The mixture A₄B₂C₂ in a three-dimensional trap, with Gaussian forces

Four bosons A of mass 4, two bosons B of mass 1 and two bosons C of mass 1 move in ℝ³, each with p²/2m + ½mx² (ħ = ω = 1). A pair at distance r has V = 0.4 exp(−r²) for AA, V = 0.8 exp(−r²) for AB, V = −0.2 exp(−r²) for AC, V = 0 for BB, V = −0.2 exp(−r²) for BC and V = −0.4 exp(−r²) for CC. E is the ground-state energy.

Bounds, including those on the pairs' levels, are rounded outwards (lower ones down, upper ones up); a tiny safety margin can shift even round values. The gap and percentages come from the printed numbers.

The total mass is 16 + 2 + 2 = 20. Post's identity makes H − 3/2 a sum of pair terms ½wp² + ½kr² + V, with k = mm′/20 and w = (m + m′)²/(20mm′). Bazley's projection certifies their levels.
pair | number | k | w | √(wk) | first order | level ≥
AA | 6 | 4/5 | 1/5 | 0.4000 | 0.6000 + 0.2177 | 0.8064
AB | 8 | 1/5 | 5/16 | 0.2500 | 0.3750 + 0.2370 | 0.5535
AC | 8 | 1/5 | 5/16 | 0.2500 | 0.3750 − 0.0593 | 0.3116
BB | 1 | 1/20 | 1/5 | 0.1000 | 0.1500 + 0 | 0.1499
BC | 4 | 1/20 | 1/5 | 0.1000 | 0.1500 − 0.0385 | 0.1038
CC | 1 | 1/20 | 1/5 | 0.1000 | 0.1500 − 0.0770 | 0.0410
So E ≥ 1.5 + 6 × 0.8064 + 8 × 0.5535 + 8 × 0.3116 + 0.1499 + 4 × 0.1038 + 0.0410 = 13.8653.

The internal kinetic energy of A₄, B₂ and C₂ can be reshared, since any normalized mix of pᵢ − P/N, pⱼ − P′/N′ and two species' relative momentum is conjugate to r, with P and P′ their total momenta. A share s from N bosons of total mass M gives like pairs w = 4s/M, and n unlike pairs √w = Σ√(s(N − 1)²/Mn) + √((M + M′)²/20MM′n). A gives 0.753 (was 4/5) to AA, 0.068 (was 1/10) to AB and 0.179 (was 1/10) to AC; B gives 0.601 (was 4/5) to AB, 0.153 (was 1/10) to BB and 0.246 (was 1/10) to BC; C gives 0.722 (was 4/5) to AC, 0.112 (was 1/10) to BC and 0.166 (was 1/10) to CC (0.90 s to optimize).
pair | w, rounded down | √(wk) | first order | level ≥
AA | 0.753 × 1/4 ≥ 0.18825 | 0.38807 | 0.5821 + 0.2210 | 0.7916
AB | [√(0.068 × 9/128) + √(0.601 × 1/16) + √(81/1280)]² ≥ 0.26472 | 0.230096 | 0.3451 + 0.2537 | 0.5323
AC | [√(0.179 × 9/128) + √(0.722 × 1/16) + √(81/1280)]² ≥ 0.33197 | 0.25767 | 0.3865 − 0.0578 | 0.3247
BB | 0.153 × 2 ≥ 0.30600 | 0.12369 | 0.1855 + 0 | 0.1855
BC | [√(0.246 × 1/8) + √(0.112 × 1/8) + √(1/20)]² ≥ 0.26758 | 0.11567 | 0.1735 − 0.0332 | 0.1346
CC | 0.166 × 2 ≥ 0.33200 | 0.12884 | 0.1933 − 0.0591 | 0.1149
Now E ≥ 1.5 + 6 × 0.7916 + 8 × 0.5323 + 8 × 0.3247 + 0.1855 + 4 × 0.1346 + 0.1149 = 13.9444.

From above take exp(−½Σar²), with a = 0.67 for AA, 0.12 for AB, 0.23 for AC, 0.054 for BB, 0.06 for BC and 0.08 for CC. A pair has ⟨r²⟩ = (3/2)R and ⟨exp(−r²)⟩ = (1 + R)^(−3/2), where R is its resistance in a network of conductances a. Modes within A have stiffness 4 × 0.67 + 2 × 0.12 + 2 × 0.23 = 3.38, within B have stiffness 4 × 0.12 + 2 × 0.054 + 2 × 0.06 = 0.708 and within C have stiffness 4 × 0.23 + 2 × 0.06 + 2 × 0.08 = 1.2. Energies are rounded up.
pair | R | (3/4)a(1/m + 1/m′) | (3/4)kR | ⟨V⟩ | all such pairs
AA | 2/3.38 ≈ 0.591716 | 0.25125 | 0.35503 | 0.19919 | 4.83282
AB | (3/4)/3.38 + (1/2)/0.708 + 1/1.1723 ≈ 1.78113 | 0.11250 | 0.26717 | 0.17249 | 4.41728
AC | (3/4)/3.38 + (1/2)/1.2 + 1/2.032 ≈ 1.1307 | 0.21563 | 0.16961 | −0.06430 | 2.56752
BB | 2/0.708 ≈ 2.825 | 0.08100 | 0.10594 | 0 | 0.18694
BC | (1/2)/0.708 + (1/2)/1.2 + 1/0.8709 ≈ 2.271 | 0.09000 | 0.08517 | −0.03380 | 0.56548
CC | 2/1.2 = 5/3 | 0.12000 | 0.06250 | −0.09185 | 0.09065
With the centre of mass, E ≤ 14.1607.

So 13.9444 ≤ E ≤ 14.1607. The gap 0.2163 is 6.5% of the trial state's Σ|⟨V⟩| = 3.32, and resharing closed 27% of Post's. Gaussians of the unrounded widths overshoot the reshared levels by totals of 0.0074 for AA, 0.1506 for AB, 0.0065 for AC, 0.0017 for BB, 0.0205 for BC and 0.0051 for CC, leaving 0.0245 for the trial state's extra kinetic energy and rounding. Repulsion wins, as E is above the free 12.

Changing only AB gives:
V for AB | A's share to AB | Post | reshared | upper
−0.8 exp(−r²) | 0.29 | 10.022 | 10.228 | 10.314
0.4 exp(−r²) | 0.08 | 13.259 | 13.322 | 13.402
1.6 exp(−r²) | 0.069 | 14.652 | 14.732 | 15.409